A sum of squares for three coupled anharmonic coordinates

(a) A particle in three dimensions has H = −∇² + V with V = y⁴/2 + 9y²z² + 4x² + xz + z² (ħ²/2m = 1). E₀ is its lowest energy. Enclose E₀ between a sum of squares and a Gaussian.
(b) As in (a), with V = y⁴/2 + 9y²z² + 4x² + 2xz + z².
(c) As in (a), with V = y⁴/2 + 9y²z² + 4x² + 4xz + z².

Bounds are rounded outwards (lower ones down, upper ones up). Gaps and percentages come from the rounded numbers as printed.

(a) For any real vector field W, H = ΣAᵢ†Aᵢ + U with Aᵢ = ∂ᵢ + Wᵢ and U = V + div W − |W|². So E₀ ≥ min U.

W = (5x/6, 5y/6, 5z/6) has div W = 5/2 and |W|² = 25x²/36 + 25y²/36 + 25z²/36, so
  U = y⁴/2 + 9y²z² + 119x²/36 + xz − 25y²/36 + 11z²/36 + 5/2
    = (1/2)(y² − 25/36)² + 9y²z² + (119/36)(x + 18z/119)² + 985z²/4284 + 5855/2592
and E₀ ≥ 5855/2592 > 2.25.

W = (7x/4, 3y/4, 3z/4) has div W = 13/4 and |W|² = 49x²/16 + 9y²/16 + 9z²/16, so
  U = y⁴/2 + 9y²z² + 15x²/16 + xz − 9y²/16 + 7z²/16 + 13/4
    = (1/2)(y² − 9/16)² + 9y²z² + (15/16)(x + 8z/15)² + 41z²/240 + 1583/512
and E₀ ≥ 1583/512 > 3.09.

W = (31x/16 + 3z/16, 7y/8, 3x/16 + 15z/16) has div W = 15/4 and |W|² = 485x²/128 + 69xz/64 + 49y²/64 + 117z²/128, so
  U = y⁴/2 + 9y²z² + 27x²/128 − 5xz/64 − 49y²/64 + 11z²/128 + 15/4
    = (1/2)(y² − 49/64)² + 9y²z² + (27/128)(x − 5z/27)² + 17z²/216 + 28319/8192
and E₀ ≥ 28319/8192 > 3.45.

Upper bound. Let ψ² be Gaussian with covariance C = [[α, 0, κ], [0, β, 0], [κ, 0, δ]] and mean 0, so that its kinetic energy is tr C⁻¹/4. Here ⟨V⟩ = 3β²/2 + 9βδ + 4α + κ + δ. With α = 1/4, β = 1/4, δ = 1/4 and κ = 0, E₀ ≤ (1 + 1 + 1) + (3/32 + 9/16 + 1 + 1/4) = 157/32 < 4.91.

So 3.45 ≤ E₀ ≤ 4.91, a gap of 31% of the zero-point energy. Numerically (uncertified) E₀ ≈ 4.783. On the same scale the lower bounds 2.25, 3.09 and 3.45 miss it by 53%, 35% and 28%, and the upper by 2.7%.

(b) W = (3x/4, 3y/4, 3z/4) has div W = 9/4 and |W|² = 9x²/16 + 9y²/16 + 9z²/16, so
  U = y⁴/2 + 9y²z² + 55x²/16 + 2xz − 9y²/16 + 7z²/16 + 9/4
    = (1/2)(y² − 9/16)² + 9y²z² + (55/16)(x + 16z/55)² + 129z²/880 + 1071/512
and E₀ ≥ 1071/512 > 2.09.

W = (3x/2, 3y/4, z/2) has div W = 11/4 and |W|² = 9x²/4 + 9y²/16 + z²/4, so
  U = y⁴/2 + 9y²z² + 7x²/4 + 2xz − 9y²/16 + 3z²/4 + 11/4
    = (1/2)(y² − 9/16)² + 9y²z² + (7/4)(x + 4z/7)² + 5z²/28 + 1327/512
and E₀ ≥ 1327/512 > 2.59.

W = (19x/10 + 3z/10, 4y/5, 3x/10 + 9z/10) has div W = 18/5 and |W|² = 37x²/10 + 42xz/25 + 16y²/25 + 9z²/10, so
  U = y⁴/2 + 9y²z² + 3x²/10 + 8xz/25 − 16y²/25 + z²/10 + 18/5
    = (1/2)(y² − 16/25)² + 9y²z² + (3/10)(x + 8z/15)² + 11z²/750 + 2122/625
and E₀ ≥ 2122/625 > 3.39.

Upper bound. Here ⟨V⟩ = 3β²/2 + 9βδ + 4α + 2κ + δ. With α = 1/4, β = 1/4, δ = 1/4 and κ = 0, E₀ ≤ (1 + 1 + 1) + (3/32 + 9/16 + 1 + 1/4) = 157/32 < 4.91.

So 3.39 ≤ E₀ ≤ 4.91, a gap of 32% of the zero-point energy. Numerically (uncertified) E₀ ≈ 4.752. On the same scale the lower bounds 2.09, 2.59 and 3.39 miss it by 56%, 45% and 29%, and the upper by 3.3%.

(c) W = (0, y, 0) has div W = 1 and |W|² = y², so
  U = y⁴/2 + 9y²z² + 4x² + 4xz − y² + z² + 1
    = (1/2)(y² − 1)² + 9y²z² + 4(x + z/2)² + 1/2
and E₀ ≥ 1/2 = 0.5.

W = (7x/4 + 7z/8, 7y/8, 7x/8 + 7z/16) has div W = 49/16 and |W|² = 245x²/64 + 245xz/64 + 49y²/64 + 245z²/256, so
  U = y⁴/2 + 9y²z² + 11x²/64 + 11xz/64 − 49y²/64 + 11z²/256 + 49/16
    = (1/2)(y² − 49/64)² + 9y²z² + (11/64)(x + z/2)² + 22687/8192
and E₀ ≥ 22687/8192 > 2.76.

Upper bound. Here ⟨V⟩ = 3β²/2 + 9βδ + 4α + 4κ + δ. With α = 1/4, β = 1/4, δ = 1/4 and κ = −1/16, E₀ ≤ (16/15 + 1 + 16/15) + (3/32 + 9/16 + 1 − 1/4 + 1/4) = 2299/480 < 4.79.

So 2.76 ≤ E₀ ≤ 4.79, a gap of 44% of the zero-point energy. Numerically (uncertified) E₀ ≈ 4.608. On the same scale the lower bounds 0.50 and 2.76 miss it by 89% and 40%, and the upper by 3.9%.